A lower bound worked in full for HSP⁺, (3e, 3o)

The model geometry is Cs, with these bond lengths in Å: P–S 1.97; S–H 1.37. Angle: H–S–P 100°. H is the Coulomb Hamiltonian of 3 electrons in the 3 natural orbitals of a ²A′ CASSCF/def2-SVP solution, with 14 inner orbitals (12 a′, 2 a″) kept full.

Orbitals (Cs labels; main atomic weights):
1 (a″): π(P–S); S 3p 70%, P 3p 29%
2 (a′): P 3p
3 (a″): π*(P–S); P 3p 66%, S 3p 30%

With E_pq = Σ_σ a†_pσ a_qσ, and leaving out the constant energy of the nuclei and inner orbitals, H = Σ h_pq E_pq + ½ Σ (pq|rs)(E_pq E_rs − δ_qr E_ps). The integrals below, rounded to whole millihartrees (mEh), define this finite model, whose lower bounds say nothing about the continuum. Those not related to them by permutation symmetry are zero.
h₁₁ = −1359, h₂₂ = −1203, h₃₃ = −1151, h₁₃ = −4
(11|11) = 392, (22|22) = 422, (33|33) = 372, (11|22) = 288, (11|33) = 355, (22|33) = 333
(12|12) = 8, (13|13) = 102, (23|23) = 17
(11|13) = 49, (12|23) = −10, (13|22) = −65, (13|33) = −7

Enclose its lowest doublet energy E by a trial state and a certificate short enough to check.

Energy bounds are rounded outwards (lower ones down, upper ones up), and floors on eigenvalues and the certificate's constant are rounded down. Gaps come from the printed energies.

The determinant Φ with occupations |210⟩ has E₀ = 2h₁₁ + h₂₂ + (11|11) + 2(11|22) − (12|12) = −2961. These orthogonal functions have its spin:
E₃₁²Φ/2, with coupling to Φ (13|13) = 102, lies −2h₁₁ + 2h₃₃ − (11|11) + (33|33) − 2(11|22) + 2(22|33) + (12|12) − (23|23) = 477 above it
E₃₂E₂₁Φ, with squared norm 2 and coupling to Φ h₁₃ + (11|13) + (12|23) + (13|22) = −30
On Φ and these, H − E₀ has the lower triangle [0; 102, 477; −30, −56, 372]. The coefficients 1, −0.2, 0.05 give E ≤ −2961 − 22.67/1.045 ≤ −2982.69. Full CI, which is numerically exact, gives E ≤ −2983.231, so the correlation energy E₀ − E is 22.231 mEh.

On 3 electrons, H is a sum over pairs of K = (h + h′)/2 + v, where h and h′ act on the pair's two electrons and v is their repulsion. A doublet has on average 1.5 singlet and 1.5 triplet pairs. Each costs at least K's lowest eigenvalue for its spin (the D condition). The normalized pair 11 has 2×(−1359)/2 + 392 = −967.0, and 12 has (−1359 − 1203)/2 + 288 ± 8. Here are K's blocks, as rounded lower triangles, each with a floor on its eigenvalues that was proved by exact elimination.
Singlet 11, 13, 22, 33: [−967.0; 66.5, −798.0; 8.0, −14.1, −781.0; 102.0, −12.7, 17.0, −779.0] ≥ −1030.6
Singlet 12, 23: [−985.0; −77.0, −827.0] ≥ −1016.4
Triplet 12, 23: [−1001.0; 57.0, −861.0] ≥ −1021.3
Triplet 13: −1002.0
So E ≥ −1.5×1030.6 − 1.5×1021.3 ≥ −3077.9, a gap of 426% of the correlation energy.

Holes give the Q condition. The full shell has the Fock elements F₁₁ = −1359 + 392 + 2×288 − 8 + 2×355 − 102 = 209, F₂₂ = −1203 + 422 + 2×288 − 8 + 2×333 − 17 = 436, F₃₃ = −1151 + 372 + 2×355 − 102 + 2×333 − 17 = 478 and F₁₃ = −82, and the energy tr(h + F) = −2590. Its 3 holes have −F for h and the same repulsion, and form 1.5 singlet and 1.5 triplet pairs.
Singlet 11, 13, 22, 33: [183.0; 127.3, 113.5; 8.0, −14.1, −14.0; 102.0, 48.1, 17.0, −106.0] ≥ −140.4
Singlet 12, 23: [−26.5; −34.0, −107.0] ≥ −119.5
Triplet 12, 23: [−42.5; 14.0, −141.0] ≥ −143.0
Triplet 13: −90.5
So E ≥ −2590 − 1.5×140.4 − 1.5×143.0 = −3015.1, a gap of 143%.

Subtracting squares first does better. Let γ_pq = ⟨E_pq⟩ and Γ_pq,rs = Σ_στ ⟨a†_pσ a†_qτ a_sτ a_rσ⟩ = Γ_qp,sr = Γ_rs,pq in a real state, so that ⟨H⟩ = Σ h_pq γ_pq + ½ Σ (pr|qs) Γ_pq,rs. ‖B‖² is ⟨B†B⟩ summed over any spin components, P†_pq = a†_p↑a†_q↓ + a†_q↑a†_p↓ (one term if p = q), and σ_pq = a†_p σ a_q with Pauli's matrices.
s₁ = ‖P†₁₃ + 0.83P†₁₁ + 0.17P†₃₃‖² = 2.7178 − 1.6889γ₁₁ − 1.0289γ₃₃ − 2γ₁₃ + 0.34445Γ₁₁,₁₁ + Γ₁₃,₁₃ + Γ₁₃,₃₁ + 0.01445Γ₃₃,₃₃ + 1.66Γ₁₁,₁₃ + 0.1411Γ₁₁,₃₃ + 0.34Γ₁₃,₃₃
s₂ = ‖P†₂₂ + 0.06P†₁₁‖² = 1.0036 − 0.0036γ₁₁ − γ₂₂ + 0.0018Γ₁₁,₁₁ + 0.5Γ₂₂,₂₂ + 0.06Γ₁₁,₂₂
s₃ = ‖σ₁₃ − 0.21σ₃₁ − 0.18σ₃₃ + 0.09σ₂₂‖² = 0.1323γ₁₁ + 0.0243γ₂₂ + 3.0972γ₃₃ + 0.2268γ₁₃ − 2.0882Γ₁₃,₁₃ − 1.0441Γ₁₃,₃₁ − 0.0243Γ₂₂,₂₂ + 0.0324Γ₂₃,₂₃ + 0.0648Γ₂₃,₃₂ − 0.0972Γ₃₃,₃₃ + 1.26Γ₁₁,₃₃ − 0.2844Γ₁₂,₂₃ − 0.1422Γ₁₂,₃₂ + 0.8532Γ₁₃,₃₃
s₄ = ‖P†₁₁ − 0.86P†₁₃ + 0.21P†₃₃‖² = 2.5233 − 1.7396γ₁₁ − 0.7837γ₃₃ + 2.0812γ₁₃ + 0.5Γ₁₁,₁₁ + 0.7396Γ₁₃,₁₃ + 0.7396Γ₁₃,₃₁ + 0.02205Γ₃₃,₃₃ − 1.72Γ₁₁,₁₃ + 0.21Γ₁₁,₃₃ − 0.3612Γ₁₃,₃₃

In ⟨H⟩ − 134s₁ − 69.5s₂ − 63.8s₃ − 3.4s₄, these coefficients change:
constant: −2.7178×134 − 1.0036×69.5 − 2.5233×3.4 ≥ −442.52
γ₁₁: −1359 + 1.6889×134 + 0.0036×69.5 − 0.1323×63.8 + 1.7396×3.4 ≈ −1134.96
γ₂₂: −1203 + 69.5 − 0.0243×63.8 ≈ −1135.05
γ₃₃: −1151 + 1.0289×134 − 3.0972×63.8 + 0.7837×3.4 ≈ −1208.06
γ₁₃: −8 + 2×134 − 0.2268×63.8 − 2.0812×3.4 ≈ 238.45
Γ₁₁,₁₁: 196 − 0.34445×134 − 0.0018×69.5 − 0.5×3.4 ≈ 148.02
Γ₁₃,₁₃: 355 − 134 + 2.0882×63.8 − 0.7396×3.4 ≈ 351.71
Γ₁₃,₃₁: 102 − 134 + 1.0441×63.8 − 0.7396×3.4 ≈ 32.1
Γ₂₂,₂₂: 211 − 0.5×69.5 + 0.0243×63.8 ≈ 177.8
Γ₂₃,₂₃: 333 − 0.0324×63.8 ≈ 330.93
Γ₂₃,₃₂: 17 − 0.0648×63.8 ≈ 12.87
Γ₃₃,₃₃: 186 − 0.01445×134 + 0.0972×63.8 − 0.02205×3.4 ≈ 190.19
Γ₁₁,₁₃: 98 − 1.66×134 + 1.72×3.4 ≈ −118.59
Γ₁₁,₂₂: 8 − 0.06×69.5 = 3.83
Γ₁₁,₃₃: 102 − 0.1411×134 − 1.26×63.8 − 0.21×3.4 ≈ 1.99
Γ₁₂,₂₃: −20 + 0.2844×63.8 ≈ −1.86
Γ₁₂,₃₂: −130 + 0.1422×63.8 ≈ −120.93
Γ₁₃,₃₃: −14 − 0.34×134 − 0.8532×63.8 + 0.3612×3.4 ≈ −112.77
Sharing each, unrounded, among its equal moments gives new integrals, and a new K.
Singlet 11, 13, 22, 33: [−838.93; 0.45, −787.70; 3.83, −14.14, −779.45; 1.99, 4.57, 17.00, −827.68] ≥ −839.30
Singlet 12, 23: [−839.01; −1.78, −827.76] ≥ −839.29
Triplet 12, 23: [−855.01; −0.08, −853.49] ≥ −855.02
Triplet 13: at least −851.91
So E ≥ −442.52 − 1.5×839.30 − 1.5×855.02 = −2984.00, a gap of 3.5%, and with the short trial state −2984.00 ≤ E ≤ −2982.69.

What each square buys, with the weights optimized afresh each time:
square | E ≥ with those up to it | E ≥ with all but it
s₁ | −3004.9 | −3077.8
s₂ | −2999.7 | −3004.9
s₃ | −2984.1 | −2999.2
s₄ | −2984.0 | −2984.1

A semidefinite program over all squares of aa, a†a† and a†a (DQG) certifies −2983.706 (a gap of 2.1%, in 0.02 s). Adding T1 and T2′, the sums of two squares of cubic operators whose three-electron terms cancel, gives −2983.232 (exact but for rounding).